Interstitial ordering on the simple cubic lattice, with a hard core, V₂, V₃ and V₄

The infinite simple cubic lattice consists of the integer points (x, y, z), with metric R² = x² + y² + z². Each site has an occupation n = 0 or 1, and H = Σ V nᵢnⱼ, counting each pair once, with couplings labelled by symmetry class. No two particles may form a pair of class 1. The particles model guest atoms in the large cages of a perovskite framework, ignoring any lower symmetry of the host.

class | R² | example | pairs per site
1 | 1 | (0,0,0) to (1,0,0) | 3
2 | 2 | (0,0,0) to (1,1,0) | 6
3 | 3 | (0,0,0) to (1,1,1) | 4
4 | 4 | (0,0,0) to (2,0,0) | 3

Bound the least energy per site E₀ at each filling θ from 0 to close packing, for (V₂, V₃, V₄) = (5, 3, −3), (20, −19, 8), (6, 1, 1) and (3, −1, 3).

With spatial averages θ = ⟨n⟩ and P = ⟨nᵢnⱼ⟩, the energy per site is E = 6V₂P₂ + 4V₃P₃ + 3V₄P₄. An inequality that holds in every state of a small cluster can be averaged over all the cluster's symmetry images. That makes it a linear constraint on these moments in any configuration, periodic or not. Below, a, b, c, … are the values on a cluster's sites, in order, and brackets give the classes of their pairs. Coexisting domains of two structures attain the chord between their points (θ, E). Kanamori's method proves a chord to be E₀ by writing E minus the chord as a sum of nonnegative terms.

For (5, 3, −3), E = 30P₂ + 12P₃ − 9P₄. A search of periodic cells suggests these structures, with moments (θ, P₂, P₃, P₄):
I: the empty lattice; (0, 0, 0, 0); E = 0
II: particles only at (0,0,0), with periods (2,0,0), (0,2,0), (0,0,2) (8-site cell); (1/8, 0, 0, 1/8); E = −9/8
III: particles only at (0,0,0), with periods (1,0,1), (1,0,−1), (0,2,0) (4-site cell); (1/4, 1/12, 0, 1/4); E = 1/4
IV: particles only at (0,0,0), (1,1,0), (1,0,1), with periods (2,0,0), (0,2,0), (0,0,2) (8-site cell); (3/8, 1/4, 0, 3/8); E = 33/8
V: particles only where x + y + z ≡ 0 mod 2 (2-site cell); (1/2, 1/2, 0, 1/2); E = 21/2

On the pair a (0,0,0), b (2,0,0) [in class 4], L₁ = ⟨b(1−a)⟩ = θ − P₄ ≥ 0.
Chord I–II is exact, as E + 9θ = 9L₁ + 30P₂ + 12P₃ ≥ 0.
On the cube a (0,0,0), b (1,0,0), c (0,1,0), d (1,1,0), e (0,0,1), f (1,0,1), g (0,1,1), k (1,1,1) [ab, ac, ae, bd, bf, cd, cg, dk, ef, eg, fk, gk excluded; ad, af, ag, bc, be, bk, ce, ck, df, dg, ek, fg in class 2; ak, bg, cf, de in 3], the integer N = a+b+c+d+e+f+g+k has ⟨N⟩ = 8θ and ⟨N²⟩ = 8θ + 24P₂ + 8P₃, so (N−1)(N−2) ≥ 0 gives L₂ = 1 − 8θ + 12P₂ + 4P₃ ≥ 0.
Chord II–III is exact, as E − (11θ − 5/2) = 9L₁ + (5/2)L₂ + 2P₃ ≥ 0.
On the sites of L₂, N = a+b+c+d+e+f+g+k has ⟨N⟩ = 8θ and ⟨N²⟩ = 8θ + 24P₂ + 8P₃, so (N−2)(N−3) ≥ 0 gives L₃ = 3 − 16θ + 12P₂ + 4P₃ ≥ 0.
Chord III–IV is exact, as E − (31θ − 15/2) = 9L₁ + (5/2)L₃ + 2P₃ ≥ 0.
On the square a (0,0,0), b (1,0,0), c (0,1,0), d (1,1,0) [ab, ac, bd, cd excluded; ad, bc in 2], N = a+b+c+d has ⟨N⟩ = 4θ and ⟨N²⟩ = 4θ + 4P₂, so (N−1)(N−2) ≥ 0 gives L₄ = 1 − 4θ + 2P₂ ≥ 0.
Chord IV–V is exact, as E − (51θ − 15) = 9L₁ + 15L₄ + 12P₃ ≥ 0.
On (0,0,0), (1,0,0) [excluded], L₅ = ⟨(1−a)(1−b)⟩ = 1 − 2θ ≥ 0.
Also 1/2 − θ = (1/2)L₅, so V is close-packed.

So at chemical potential μ the ground state has θ = 1/8 for −9 < μ < 11, θ = 1/4 for 11 < μ < 31 and θ = 3/8 for 31 < μ < 51. A linear program at fixed θ also bounds E₀, starting from the range that the one-site moment leaves each term alone (Fréchet's inequalities). The table gives its bound at the θ of II, III, IV and V as larger clusters are admitted, and the worst gap there, relative to |E| = 21/2 of V.

θ | 1/8 | 1/4 | 3/8 | 1/2 | gap
each term alone (Fréchet) | −9/8 | −9/4 | −27/8 | −9/2 | 143%
plus L on ≤ 2 sites | −9/8 | −9/4 | −27/8 | −9/2 | 143%
plus L on ≤ 4 sites | −9/8 | −9/4 | 33/8 | 21/2 | 24%
plus L on ≤ 8 sites | −9/8 | 1/4 | 33/8 | 21/2 | 0

For (20, −19, 8), E = 120P₂ − 76P₃ + 24P₄. The candidates are:
I: θ = 0, E = 0
VI: particles only at (0,0,0), with periods (1,1,1), (1,−1,1), (−1,1,1) (4-site cell); (1/4, 0, 1/4, 1/4); E = −13
VII: particles only where x + y − z ≡ 0 mod 3 (3-site cell); (1/3, 1/6, 1/12, 0); E = 41/3
V: θ = 1/2, E = 72

On a (−1,0,0), b (0,0,0), c (1,0,0), d (0,1,1) [ab, bc excluded; bd in 2; ad, cd in 3; ac in 4], N = a+b+c−d has ⟨N⟩ = 2θ and ⟨N²⟩ = 4θ − 2P₂ − 4P₃ + 2P₄, so N(N−1) ≥ 0 gives L₆ = θ − P₂ − 2P₃ + P₄ ≥ 0.
Chord I–VI is exact, as E + 52θ = 14L₁ + 38L₆ + 158P₂ ≥ 0.
On a (−1,0,0), b (0,0,0), c (1,0,0), d (0,1,0), e (0,0,1), f (0,1,1), add these lines, whose means follow the arrows:
  a + c + f → 3θ
  de − (ad + ae + bf + cd + ce) → −4P₂
  −2(af + cf) → −4P₃
  ac → P₄
Over 22 allowed states the least sum is 0, so L₇ = 3θ − 4P₂ − 4P₃ + P₄ ≥ 0.
Chord VI–VII is exact, as E − (320θ − 93) = 93L₄ + 10L₆ + 14L₇ ≥ 0.
On (0,0,0), (2,0,0), (1,1,0) [ac, bc in 2; ab in 4], (a+b−c)(a+b−c−1) ≥ 0 gives L₈ = θ − 2P₂ + P₄ ≥ 0.
Chord VII–V is exact, as E − (350θ − 103) = 103L₄ + 19L₇ + 5L₈ ≥ 0.
So θ = 1/4 for −52 < μ < 320 and θ = 1/3 for 320 < μ < 350. At θ = 1/2 the linear program's bound, with Fréchet's inequalities always kept, drops from 72 to 95/2 without L₄ and 53 without L₇. No other single L matters there.

For (6, 1, 1), E = 36P₂ + 4P₃ + 3P₄. The candidates are:
I: θ = 0, E = 0
VIII: particles only where 4x − y − 2z ≡ 0 mod 9 (9-site cell); (1/9, 0, 0, 0); E = 0
IX: particles only where 3x + y + 2z ≡ 0 mod 7 (7-site cell); (1/7, 0, 1/28, 0); E = 1/7
VI: θ = 1/4, E = 7/4
VII: θ = 1/3, E = 19/3
V: θ = 1/2, E = 39/2

Chord I–VIII is exact, as E = 36P₂ + 4P₃ + 3P₄ ≥ 0.
On a (0,0,−1), b (1,0,−1), c (0,−1,0), d (1,−1,0), e (0,0,0), f (1,0,0), g (2,0,0), k (0,1,0), l (1,1,0), m (0,0,1), o (1,0,1), add:
  g − (a + b + c + d + e + f + k + l + m + o) → −9θ
  2(ac + ak + cm + km) + af + bd + be + bl + cf + de + do + el + eo + fk + fm + lo → 20P₂
  ad + al + bc + bk + co + dm + ko + lm → 8P₃
  2(am + ck) + bo + dl − eg → 5P₄
  ao + bm + cl + dk − (ag + cg + gk + gm) → 0, in a further class 5, with R² = 5
Over 210 allowed states the least sum is −1, so L₉ = 1 − 9θ + 20P₂ + 8P₃ + 5P₄ ≥ 0.
Chord VIII–IX is exact, as E − ((9/2)θ − 1/2) = (1/2)L₉ + 26P₂ + (1/2)P₄ ≥ 0.
On the centred octahedron a (0,0,−1), b (0,−1,0), c (−1,0,0), d (0,0,0), e (1,0,0), f (0,1,0), g (0,0,1) [ad, bd, cd, de, df, dg excluded; ab, ac, ae, af, bc, be, bg, cf, cg, ef, eg, fg in 2; ag, bf, ce in 4], N = a+b+c+d+e+f+g has ⟨N⟩ = 7θ and ⟨N²⟩ = 7θ + 24P₂ + 6P₄, so (N−1)(N−2) ≥ 0 gives L₁₀ = 1 − 7θ + 12P₂ + 3P₄ ≥ 0.
Chord IX–VI is exact, as E − (15θ − 2) = L₂ + L₁₀ + 12P₂ ≥ 0.
Chord VI–VII is exact, as E − (55θ − 12) = (5/2)L₃ + (9/2)L₄ + 3L₆ ≥ 0.
On the tetrahedron a (−1,0,0), b (1,0,0), c (0,−1,1), d (0,1,1) [ac, ad, bc, bd in 3; ab, cd in 4], N = a+b+c+d has ⟨N⟩ = 4θ and ⟨N²⟩ = 4θ + 8P₃ + 4P₄, so (N−1)(N−2) ≥ 0 gives L₁₁ = 1 − 4θ + 4P₃ + 2P₄ ≥ 0.
Chord VII–V is exact, as E − (79θ − 20) = 19L₄ + L₈ + L₁₁ ≥ 0.
So θ = 1/9 for 0 < μ < 9/2, θ = 1/7 for 9/2 < μ < 15, θ = 1/4 for 15 < μ < 55 and θ = 1/3 for 55 < μ < 79. At θ = 1/2 the linear program's bound drops from 39/2 to 31/2 without L₄. No other single L matters there.

For (3, −1, 3), E = 18P₂ − 4P₃ + 9P₄. The candidates are:
I: θ = 0, E = 0
X: particles only at (0,0,0), (1,1,3), with periods (2,2,0), (2,0,2), (0,2,2) (16-site cell); (1/8, 0, 1/16, 0); E = −1/4
XI: particles only at (0,0,0), (2,1,1), with periods (1,0,2), (−1,2,0), (2,2,0) (12-site cell); (1/6, 1/72, 1/16, 0); E = 0
XII: particles only at (0,0,0), (2,1,0), (1,2,0), (1,0,1), (3,1,1), (0,2,1), (1,1,2), (0,1,3), with periods (2,2,2), (2,−2,2), (−2,2,2) (32-site cell); (1/4, 1/16, 1/16, 0); E = 7/8
VII: θ = 1/3, E = 8/3
V: θ = 1/2, E = 27/2

Chord I–X is exact, as E + 2θ = 2L₆ + 20P₂ + 7P₄ ≥ 0.
On a (0,−1,−1), b (−1,0,−1), c (0,0,−1), d (1,0,−1), e (0,1,−1), f (0,−1,0), g (1,−1,0), k (−1,0,0), l (0,0,0), m (1,0,0), o (2,0,0), p (−1,1,0), r (0,1,0), s (1,1,0), t (0,2,0), u (0,−1,1), v (−1,0,1), w (0,0,1), β (1,0,1), γ (0,1,1), add:
  −(m + o + r + t) − 2l → −6θ
  ag + bp + cf + ck + do + et + fm + fw + gl + go + gu + kr + kw + lp + os + oβ + pt + pv + st + tγ → 20P₂
  −(ak + bf + cg + cp + df + dr + ek + em + fv + fβ + gw + ku + kγ + mγ + pw + rβ) − 2(cs + sw) → −20P₃
  2(cw + fr + gs + km + ps) + ae + au + bd + bv + dβ + eγ + lo + lt + uγ + vβ → 20P₄
  gr + mp − (fp + gk) → 0, in class 5
  ao + bt + ou + tv − (ap + bg + gv + pu) → 0, in a further class 6, with R² = 6
Over 21,263 allowed states the least sum is −2, so L₁₂ = 1 − 3θ + 10P₂ − 10P₃ + 10P₄ ≥ 0.
On a cluster of 20 sites, optimized weights (not listed), checked on all 21,263 allowed states, give L₁₃ = 2 − 12θ + 38P₂ − 8P₃ + 15P₄ ≥ 0.
Chord X–XI is not proved: E − (6θ − 80/79) = (8/79)L₁₀ + (14/237)L₁₂ + (101/237)L₁₃ + (406/237)P₄ ≥ 0 falls 1/79 short, at moments (13/79, 1/79, 5/79, 0) for which no structure was found.
On a (1,1,−1), b (0,0,0), c (1,0,0), d (2,0,0), e (0,1,0), f (1,1,0), g (2,1,0), k (0,2,0), l (1,2,0), m (2,2,0), o (1,1,1), add:
  a + o − (c + e + f + g + l) → −3θ
  ce + cg + el + gl → 4P₂
  −(ab + ad + ak + am + bo + do + ko + mo) → −8P₃
  ao + bd + bk + cl + dm + eg + km → 7P₄
Over 204 allowed states the least sum is −1, so L₁₄ = 1 − 3θ + 4P₂ − 8P₃ + 7P₄ ≥ 0.
Chord XI–XII is not proved: E − ((21/2)θ − 39/22) = (57/44)L₁₀ + (1/11)L₁₂ + (17/44)L₁₄ + (3/2)P₄ ≥ 0 falls 1/44 short, at moments (2/11, 1/44, 3/44, 0) for which no structure was found.
Chord XII–VII is exact, as E − ((43/2)θ − 9/2) = (8/7)L₃ + (15/14)L₁₄ + (3/2)P₄ ≥ 0.
Chord VII–V is exact, as E − (65θ − 19) = (49/3)L₄ + (11/3)L₇ + (8/3)L₁₁ ≥ 0.
So θ = 1/3 for 43/2 < μ < 65. This leaves out the structures next to an unproved chord. At θ = 1/2 the linear program's bound drops from 27/2 to 10 without L₄ and 25/2 without L₇. No other single L matters there.

The searches whose results were kept took 3 s.